Raising a lower bound with batches of operators: 6 electrons in 5 orbitals of maleimide with its N–H10 bond stretched to 2.65 Å

Maleimide (C₄H₃NO₂, SMILES O=C1C=CC(=O)N1, with its heavy atoms numbered from the left), with its N–H10 bond stretched from 1.01 to 2.65 Å. Bond lengths in Å: C2–N 1.38. We keep 6 electrons in 5 localized RHF/6-31G orbitals, and freeze the other 44. Filled in the mean field: 1 = σ(C2–N), 2 = σ(N–H10), 3 = p(N). Empty: 4 = σ*(N–H10), 5 = σ*(C2–N).

Let a_p and b_p remove an up and a down electron from orbital p, and E_pq = a_p†a_q + b_p†b_q. Then H = Σ h_pq E_pq + ½ Σ (pq|rs) (E_pq E_rs − δ_qr E_ps) is defined by these rounded integrals, with h_pq = h_qp and (pq|rs) = (qp|rs) = (rs|pq). Any others are set to zero. That can drop small repulsion integrals, apart from their mean field, which we add to h. With that and the rounding, this H is only a model of the active space. Energies are in millihartree.
h11 = −3461, h22 = −2970, h33 = −2977, h44 = −1975, h55 = −2299, h12 = −412, h14 = 261, h15 = 408, h24 = −650, h25 = 146, h45 = −68
(11|11) = 720, (11|22) = 435, (11|33) = 523, (11|44) = 307, (11|55) = 667, (22|22) = 564, (22|33) = 487, (22|44) = 409, (22|55) = 425, (33|33) = 579, (33|44) = 314, (33|55) = 502, (44|44) = 488, (44|55) = 288, (55|55) = 675
(12|12) = 37, (13|13) = 43, (14|14) = 35, (15|15) = 161, (23|23) = 65, (24|24) = 145, (25|25) = 27, (34|34) = 12, (35|35) = 23, (45|45) = 14
(11|12) = 87, (11|14) = −81, (11|15) = −32, (11|24) = 112, (11|25) = −50, (11|45) = 11, (22|12) = 20, (22|14) = −18, (22|15) = −106, (22|24) = 144, (22|25) = −15, (22|45) = 17, (33|12) = 51, (33|14) = −58, (33|15) = −106, (33|24) = 146, (33|25) = −31, (33|45) = 25, (44|12) = −17, (44|14) = 34, (44|15) = −57, (44|24) = −32, (44|25) = −4, (44|45) = 10, (55|12) = 76, (55|14) = −76, (55|15) = −5, (55|24) = 121, (55|25) = −42, (55|45) = 6
(12|14) = −10, (12|15) = −13, (12|24) = 27, (12|25) = −27, (12|45) = −8, (13|23) = 30, (13|35) = −20, (14|15) = 9, (14|24) = −42, (14|45) = −12, (15|24) = −48, (15|25) = 19, (15|45) = −26, (23|34) = 21, (23|35) = −18, (24|25) = −9, (24|45) = 9, (25|45) = 8, (34|35) = −2

E₀ is the lowest energy of this finite-basis H for 6 electrons with total spin 0. ⟨H⟩ is linear in the moments γ_pq = ⟨E_pq⟩ and Γ(pq|rs) = ⟨E_pq E_rs⟩ − δ_qr γ_ps, the spin-free one- and two-electron reduced density matrices (RDMs). As H is real, we can take the state to be real, with γ_pq = γ_qp and Γ(pq|rs) = Γ(rs|pq) = Γ(qp|sr). Minimizing ⟨H⟩ over all values of the moments that meet a chosen set of necessary conditions is a semidefinite program, and gives a lower bound (the variational 2-RDM method, or bootstrap).

Our operators are the excitations E_pq, the triplet excitations M_pq = √6 b_p†a_q, the singlet pairs S_pq = b_q a_p + b_p a_q, the triplet pairs T_pq = √6 a_q a_p, the hole pairs S† and T†, and c_p = √2 a_p and c†. The square roots only clear fractions. Averaging a state over all directions of its spin leaves γ and Γ unchanged, so we always do so, for trial states too. Then γ and Γ determine the averages of our operators' products, through ⟨a_p†a_q⟩ = γ_pq/2, ⟨a_p†b_r†b_s a_q⟩ = [2Γ(pq|rs) + Γ(ps|rq)]/6 and ⟨a_p†a_r†a_s a_q⟩ = [Γ(pq|rs) − Γ(ps|rq)]/6, and the same with a and b exchanged.

The N-representability conditions that we impose are:
- Sum rules, two for the number of electrons and one for the total spin: Σ γ_pp = 6, Σ_r Γ(pq|rr) = 5γ_pq and Σ_r Γ(pr|rq) = −γ_pq.
- The square O†O has ⟨O†O⟩ ≥ 0 for every real combination O of the operators in a chosen basis, so that their moment matrix ⟨A†B⟩ is positive semidefinite. It has a block for each type of operator, and the constant 1 counts as type E. Complete blocks give the P (S, T), Q (S†, T†) and G (E, M) conditions.

For a cubic operator O, the three-body terms cancel in the anticommutator {O†, O} = O†O + OO†, which we take as its square. So ⟨{O†, O}⟩ ≥ 0 is one more condition on the same moments (Erdahl). Cubic operators in the basis get blocks of their own, with entries ⟨{A†, B}⟩. The blocks Ec and Ma hold the products E_pq c_r (spin 1/2) and M_pq a_r (spin 3/2), and if complete they give the T2 condition. Sc and Ta hold S_pq c_r (spin 1/2) and T_pq a_r (spin 3/2), and give T1. Not all are independent, as S_pq c_r + S_qr c_p + S_rp c_q = 0.

This H is small enough to diagonalize, so we do that first. To make a trial state, we take the main kets of the exact lowest state, and optimize and round their amplitudes. This trial state, which we don't normalize, gives an upper bound. In its kets, pq creates the singlet pair a_p†b_q† + a_q†b_p†, and pp creates a_p†b_p†.
ψ = 1000|11 22 33⟩ − 278|11 33 44⟩ − 126|11 24 33⟩ − 125|12 33 44⟩ − 67|22 33 55⟩ − 66|22 33 44⟩ + 57|14 22 33⟩ + 22|15 24 33⟩ + 22|33 44 55⟩ − 12|11 22 55⟩ − 11|15 22 33⟩ + 9|11 25 33⟩ + 9|15 33 44⟩ + 9|24 33 55⟩ − 7|11 33 55⟩ − 6|11 22 44⟩ + 6|12 33 55⟩ + 3|11 22 45⟩ + 3|11 33 45⟩ + 3|11 44 55⟩ + 3|14 33 55⟩ − 2|11 25 44⟩ + 2|14 25 33⟩ − 2|25 33 44⟩
Its energy is U ≈ −11531.392, and its correlation energy, counted from its first ket, is 68. The orbitals hold 1.95, 1.81, 2.00, 0.23 and 0.01 electrons. By the gap we mean U minus the lower bound, and by a gain or loss a rise or fall of the lower bound. We also use E₀ to judge our progress and decide when to stop.

We start with every linear and quadratic operator in the basis. The bound is then −11532.480.

For a large molecule, one solve for each operator is too slow, so here we add batches of up to 6. A candidate is an operator or small group that would give its block a negative eigenvalue at the minimizer, and its square is that of the lowest eigenvector. In each round we shortlist up to 80 candidates, by cheap estimates that use ψ. Choices are made before rounding, and ties or very near ties are broken arbitrarily. Gains, losses and computed bounds follow from the rounded gaps, so a very small gain or loss shows as zero. Moments, matrix entries, weights and other diagnostics are each rounded from unrounded values, so they can disagree in the last digits, or show as zero when small. Numbers are computed in floating point unless they are called proved. Proved bounds are rounded outwards, and the windows between them come from the printed numbers, as do percentages. By the minimizer we mean the optimal moments, taken near their analytic centre if they aren't unique.

If a square averages to −v at the minimizer, forcing it up to zero should raise the bound by about kv²/2, where k is its stiffness. A new operator often gains more than that, since it allows other squares too. One extra solve gives the stiffness of every square: 1/k = gᵀ(∇²Φ)⁻¹g, where g is the gradient of that average with respect to the independent moments, and Φ = −μ Σ log det is the interior-point solver's barrier, summed over the blocks and scalar inequalities, at the central path's point with μ = gap/200.

Candidates can overlap, if they push the minimizer the same way. With C_ij = g_iᵀ(∇²Φ)⁻¹g_j, the overlap of two is C_ij/√(C_ii C_jj), and a batch's joint estimate is the maximum of w·v − wᵀCw/2 over weights w ≥ 0. We fill batches in several ways: by violation per operator, by estimate per operator, by whatever adds most to the joint estimate per operator, and by estimate within each of the two most promising blocks, if that gives a full batch that is new. To offset the factors √6, we divide the violations in blocks Ma and Ta by 1.5 before comparing them. We then solve again for each batch and keep the best. The gains of single candidates and pairs are shown only for comparison, and the pairs are mostly those with the lowest and highest overlaps.

The dual solution is a certificate: it writes ⟨H⟩ as the bound plus nonnegative terms, such as weighted squares. A term's slack is its value in ψ, so the slacks add up to the gap and show where the bound, or ψ, falls short. In a tight certificate, an operator's square can therefore have a large weight only if the operator nearly annihilates ψ. A certificate's split into squares isn't unique, so squares that we quote in different places can come from different splits.

Round 1. The gap is 1.088.
Slack in each block or other part of the certificate, leaving out any that rounds to zero: E 0.50, M 0.15, S 0.18, S† 0.20, T† 0.06.
The candidates in any of the batches:
add | lowest eigenvector of the enlarged matrix | eigenvalue −v | eigenvector's square in ψ | k | kv²/2 | gain
M12a5, M41a5, M42a5, M54a5 | 0.7 M54a5 + 0.6 M41a5 + 0.2 M42a5 − 0.07 M12a5 | −0.0053 | 0.0028 | 5600 | 0.079 | 0.079
M51a2, M51a5 | M51a5 − 0.008 M51a2 | −0.00067 | 0.00020 | 54000 | 0.012 | 0.012
M51a5, M54a5 | 0.9 M51a5 + 0.5 M54a5 | −0.0019 | 0.00052 | 20000 | 0.036 | 0.047
S11c5, S14c2, S25c1, S44c2 | 0.7 S25c1 − 0.6 S11c5 + 0.2 S14c2 + 0.2 S44c2 | −0.0037 | 0.0017 | 16000 | 0.11 | 0.120
S11c5, S24c5, S33c5, S44c1 | 0.9 S11c5 + 0.5 S24c5 − 0.2 S33c5 + 0.06 S44c1 | −0.0043 | 0.0015 | 8900 | 0.082 | 0.082
Some pairs of them:
one | other | overlap | gain from both
M12a5, M41a5, M42a5, M54a5 | M51a2, M51a5 | −0.11 | 0.153
M12a5, M41a5, M42a5, M54a5 | S11c5, S14c2, S25c1, S44c2 | 0.54 | 0.128
M51a2, M51a5 | S11c5, S24c5, S33c5, S44c1 | 0.14 | 0.086
M51a5, M54a5 | S11c5, S14c2, S25c1, S44c2 | 0.39 | 0.129
The batches:
filled by | candidates | sum of estimates | joint estimate | gain
most violated | S11c5, S24c5, S33c5, S44c1; M51a5, M54a5 | 0.118 | 0.10 | 0.111
highest estimates | S11c5, S14c2, S25c1, S44c2; M51a5, M54a5 | 0.146 | 0.11 | 0.129
best joint estimate | S11c5, S14c2, S25c1, S44c2; M51a5, M54a5 | 0.146 | 0.11 | 0.129
block Ma only | M12a5, M41a5, M42a5, M54a5; M51a2, M51a5 | 0.091 | 0.10 | 0.153
We keep M12a5, M41a5, M42a5, M51a2, M51a5 and M54a5.

Round 2. The gap is 0.935.
Terms with most slack, taking at most one from each block: the square of E24 − 0.76 E44 + 0.75 E55 + 0.73 E11 + … with weight 59 has 0.19; the square of S55 + 0.13 S15 − 0.08 S25 + 0.07 S11 + … with weight 184 has 0.08.
The candidates in any of the batches:
add | eigenvector | −v | in ψ | k | kv²/2 | gain
M11a2, M11a4 | 0.7 M11a2 − 0.4 M54a5 − 0.4 M11a4 − 0.4 M41a5 + … | −0.0032 | 0.00064 | 14000 | 0.072 | 0.092
M11a5 | 0.6 M11a5 + 0.5 M54a5 − 0.5 M51a5 + 0.3 M41a5 + … | −0.0010 | 0.00061 | 41000 | 0.021 | 0.034
M14a5 | 0.7 M54a5 − 0.6 M51a5 − 0.3 M41a5 + 0.023 M14a5 + … | −0.00068 | 0.0016 | 10000 | 0.002 | 0.007
M21a4 | 0.8 M54a5 + 0.6 M41a5 + 0.2 M42a5 − 0.03 M21a4 + … | −0.00026 | 0.0016 | 150000 | 0.005 | 0.007
M21a5 | 0.7 M21a5 − 0.5 M54a5 − 0.4 M41a5 + 0.3 M51a5 + … | −0.0029 | 0.00092 | 15000 | 0.063 | 0.081
M44a5 | 0.9 M51a5 − 0.3 M41a5 + 0.3 M44a5 − 0.2 M54a5 + … | −0.00064 | 0.00076 | 22000 | 0.005 | 0.016
M52a5 | 0.7 M54a5 − 0.5 M51a5 − 0.4 M52a5 + 0.3 M41a5 + … | −0.0010 | 0.00039 | 16000 | 0.008 | 0.033
Some pairs of them:
one | other | overlap | gain from both
M11a2, M11a4 | M21a4 | 0.15 | 0.105
M11a2, M11a4 | M21a5 | 0.43 | 0.183
M11a2, M11a4 | M52a5 | −0.20 | 0.117
M14a5 | M52a5 | 0.44 | 0.039
The batches:
filled by | candidates | sum of estimates | joint estimate | gain
most violated | M21a5; M11a2, M11a4; M52a5; M11a5; M14a5 | 0.166 | 0.14 | 0.240
highest estimates | M21a5; M11a2, M11a4; M11a5; M52a5; M21a4 | 0.169 | 0.14 | 0.243
best joint estimate | M21a5; M11a5; M11a2, M11a4; M52a5; M44a5 | 0.169 | 0.15 | 0.252
We keep M11a2, M11a4, M11a5, M21a5, M44a5 and M52a5.

Round 3. The gap is 0.683.
Slack by part: E 0.22, M 0.02, S 0.08, S† 0.16, T† 0.10, Ma 0.10.
Terms with most slack: the square of E15 − 0.63 E24 + 0.29 E44 − 0.82 + … with weight 209 has 0.14; the square of S24† + 0.48 S12† + 0.48 S22† − 0.41 S11† + … with weight 41 has 0.09.
The candidates in any of the batches:
add | eigenvector | −v | in ψ | k | kv²/2 | gain
M14a5, M24a5 | 0.9 M41a5 + 0.2 M21a5 + 0.2 M11a5 + 0.1 M12a5 + … | −0.0022 | 0.00081 | 21000 | 0.051 | 0.068
M14a5, M51a4 | 0.7 M52a5 − 0.6 M41a5 + 0.2 M44a5 + 0.2 M54a5 + … | −0.0025 | 0.00077 | 15000 | 0.047 | 0.101
M21a2 | 0.5 M21a2 + 0.5 M41a5 + 0.4 M11a4 − 0.4 M52a5 + … | −0.0016 | 0.00058 | 27000 | 0.035 | 0.055
M21a4 | 0.5 M11a4 + 0.4 M11a5 + 0.4 M54a5 + 0.2 M21a4 + … | −0.00082 | 0.00045 | 46000 | 0.015 | 0.022
M22a5 | 0.8 M21a5 + 0.5 M22a5 + 0.2 M11a5 + 0.2 M51a5 + … | −0.0012 | 0.00064 | 32000 | 0.023 | 0.041
M33a5 | 0.7 M21a5 − 0.5 M33a5 − 0.3 M44a5 + 0.2 M54a5 + … | −0.0013 | 0.00020 | 29000 | 0.025 | 0.041
M41a2 | 0.8 M11a4 − 0.4 M52a5 + 0.4 M41a5 + 0.09 M41a2 + … | −0.0018 | 0.00049 | 25000 | 0.041 | 0.058
Some pairs of them:
one | other | overlap | gain from both
M14a5, M51a4 | M33a5 | −0.23 | 0.162
M21a2 | M33a5 | 0.49 | 0.092
M22a5 | M33a5 | 0.78 | 0.041
M22a5 | M41a2 | 0.02 | 0.109
The batches:
filled by | candidates | sum of estimates | joint estimate | gain
most violated | M41a2; M21a2; M33a5; M14a5, M51a4; M22a5 | 0.171 | 0.12 | 0.291
highest estimates | M41a2; M21a2; M14a5, M24a5; M33a5; M22a5 | 0.175 | 0.091 | 0.234
best joint estimate | M41a2; M33a5; M14a5, M51a4; M21a4; M21a2 | 0.163 | 0.13 | 0.350
We keep M14a5, M21a2, M21a4, M33a5, M41a2 and M51a4.

With 18 operators added, the bound is −11531.725 and the gap is 0.333. We stop here, because we find too few candidates to choose between batches.

To judge what completing one block would gain, we can add up kv²/2 over the negative eigenvectors that it would have at the last minimizer:
block | lowest eigenvalue | Σ kv²/2 | gain
Ec | −0.0026 | 0.50 | 0.304
Ma | −0.0016 | 0.093 | 0.155
Sc | −0.0031 | 0.12 | 0.182
Ta | 0 | 0 | 0.000
Completing every cubic block would leave a gap of 0.025.

The sum-of-squares certificate for the conditions that we chose, rounded to rational numbers and verified in exact arithmetic, proves E₀ ≥ −11531.725. These are some of its main squares:
weight | operator | slack
110 | S22† + 0.48 S24† − 0.25 S15† + 0.2 S44† + … | 0.013
87 | M11a4 − 0.61 M52a5 + 0.34 M44a5 + 0.28 M54a5 + … | 0.009
67 | M11a5 + 0.48 M12a5 − 0.47 M51a5 + 0.41 M54a5 + … | 0.003
48 | M21a2 + 0.48 M11a2 + 0.38 M52a5 + 0.36 M44a5 + … | 0.014
40 | M54a5 + 0.56 M21a5 + 0.45 M51a5 − 0.34 M11a2 + … | 0.010
37 | M41a5 − 0.64 M21a5 − 0.37 M44a5 − 0.19 M52a5 + … | 0.026
To see why S22† and S44† go together, note that S22†|11 33 44⟩ = S44†|11 22 33⟩. These kets have amplitudes −278 and 1000 in ψ, so they cancel in S22† + 0.28 S44†. Its square averages to 0.0007 in ψ, against 0.27 for S22† alone.
Since M21a5 takes an electron from the nearly empty σ*(C2–N), and its adjoint puts an electron into the nearly full σ(C2–N), both nearly annihilate ψ, and its square averages to only 0.040 there.
Since M41a5 takes an electron from the nearly empty σ*(C2–N), and its adjoint puts an electron into the nearly full σ(C2–N), both nearly annihilate ψ, and its square averages to only 0.11 there.

With the trial state, we have proved −11531.725 ≤ E₀ ≤ −11531.391, a window of 0.334, or 0.49% of ψ's correlation energy. Our earlier diagonalization gave E₀ ≈ −11531.415, so the lower bound is off by 0.310 and the upper by 0.024.